10 repelling beads joined by 11 springs

Classical beads a to j move in a plane. Each of the springs ab, bc, cd, cg, de, dj, ef, fg, fj, gh, hi has the energy r²/2, and each of the 45 pairs of beads adds 1/r, r being their distance. Springs can cross. Enclose the lowest energy E₀.

Bounds are rounded outwards (lower ones down, upper ones up), the best c down, and energies in other dimensions up. Unless stated otherwise, gaps come from the printed bounds.

For any w > 0, 1/r ≥ m(w) − wr²/2 with m = (3/2)w^(1/3), and equality at w = 1/r³. Giving each pair a weight w leaves Σ m(w) plus a quadratic form in the positions, with the matrix Ω = L − L(w), where L is the springs' graph Laplacian and L(w) that of the weights. So Ω ⪰ 0 proves E₀ ≥ Σ m(w).

Equal weights. The degrees are 1, 2, 3, 3, 2, 3, 3, 2, 1, 2, and det(λ − L) = λ(λ − 2)²(λ³ − 8λ² + 16λ − 4)(λ⁴ − 10λ³ + 32λ² − 36λ + 10). Its lowest nonzero root, 0.2907, must cover the eigenvalue 10w of L(w), so w = 0.02907 and E₀ ≥ 20.75.

Paths. There are 11, 14, 11, 8, 1 pairs at graph distances D = 1, 2, 3, 4, 5. Try w = c/D³. By Cauchy–Schwarz a pair's r² is at most D times the sum of r² along a shortest path, so it loads each spring there by c/D², shared equally among such paths. The loads, divided by c, are
cg: 1 + 4/4 + 5/9 + 4/16 + 1/25 = 2.8456
bc gh: 1 + 3/4 + 6/9 + 5/16 + 1/25 = 2.7692
cd fg: 1 + 4/4 + 4/9 + 3/16 = 2.6319
ab hi: 1 + 1/4 + 2/9 + 4/16 + 1/25 = 1.7622
de dj ef fj: 1 + 2/4 + 1/9 + 1/16 = 1.6736
Loads up to 1 keep Ω ⪰ 0, so c ≈ 0.3514. The unrounded c gives m ≈ 1.0585, 0.5293, 0.3528, 0.2646, 0.2117 and E₀ ≥ 25.26. Testing Ω directly allows c = 0.4457, for 27.34.

Free weights. E is convex in the Gram matrix of the beads, so its minimum in 9 dimensions is easy to find, and its unrounded distances give the best w, here rounded down.
pairs | D | r | w | m | r in 2D
ab hi | 1 | 1.180 | 0.607 | 1.2701 | 1.18
bc gh | 1 | 1.473 | 0.312 | 1.0174 | 1.47
cd fg | 1 | 1.438 | 0.336 | 1.0428 | 1.43
cg | 1 | 1.550 | 0.268 | 0.9671 | 1.50
de dj ef fj | 1 | 1.207 | 0.569 | 1.2430 | 0.94–1.52
ac gi | 2 | 2.653 | 0.0535 | 0.5652 | 2.65
bd fh | 2 | 2.623 | 0.0554 | 0.5718 | 2.65
bg ch | 2 | 2.866 | 0.0424 | 0.5231 | 2.81
ce cj eg gj | 2 | 2.311 | 0.081 | 0.6490 | 2.37–2.70
cf dg | 2 | 2.087 | 0.11 | 0.7187 | 1.99
df | 2 | 1.476 | 0.311 | 1.0163 | 1.29
ej | 2 | 1.464 | 0.318 | 1.0238 | 1.11
ad fi | 3 | 3.717 | 0.0194 | 0.4030 | 3.75
ag ci | 3 | 4.006 | 0.0155 | 0.3740 | 3.95
be bj eh hj | 3 | 3.602 | 0.0214 | 0.4164 | 3.53–4.09
bf dh | 3 | 3.554 | 0.0222 | 0.4216 | 3.45
bh | 3 | 3.900 | 0.0168 | 0.3842 | 3.83
ae aj ei ij | 4 | 4.709 | 0.00957 | 0.3185 | 4.58–5.23
af di | 4 | 4.732 | 0.00943 | 0.3169 | 4.63
ah bi | 4 | 4.904 | 0.00847 | 0.3058 | 4.83
ai | 5 | 5.810 | 0.00509 | 0.2580 | 5.73
Ω has the diagonal 0.262, 0.893, 1.701, 0.999, 0.32, 0.999, 1.701, 0.893, 0.262, 0.32, and exact elimination finds only the positive pivots 0.262, 0.304, 0.476, 0.450, 0.09, 0.01, 0.174, 0.05, 0.0004. So E₀ ≥ 29.21. Weights of 14 digits (<0.01 s) give 29.23, and with the best of 150 descents in 2D,
29.23 ≤ E₀ ≤ 29.75.

Relative to the upper bound, the gap is 30% with equal weights, 15% with paths, 8.1% with the best c and 1.7% with free weights. The relaxed optimum spans 3 dimensions (numerically), with Σx² = 26.8, 18.7, 1.07 along its principal axes. The trial has Σx² = 26.3, 21.2. Of the gap, from unrounded values, 14.1% is the quadratic form Ω, and the tangents lose 85.9%, led by the rows of de (55.7%), ej (14.4%) and ce (6.6%). The best energies found in 1D (37.66) and in 3D (29.24) obey the same bound.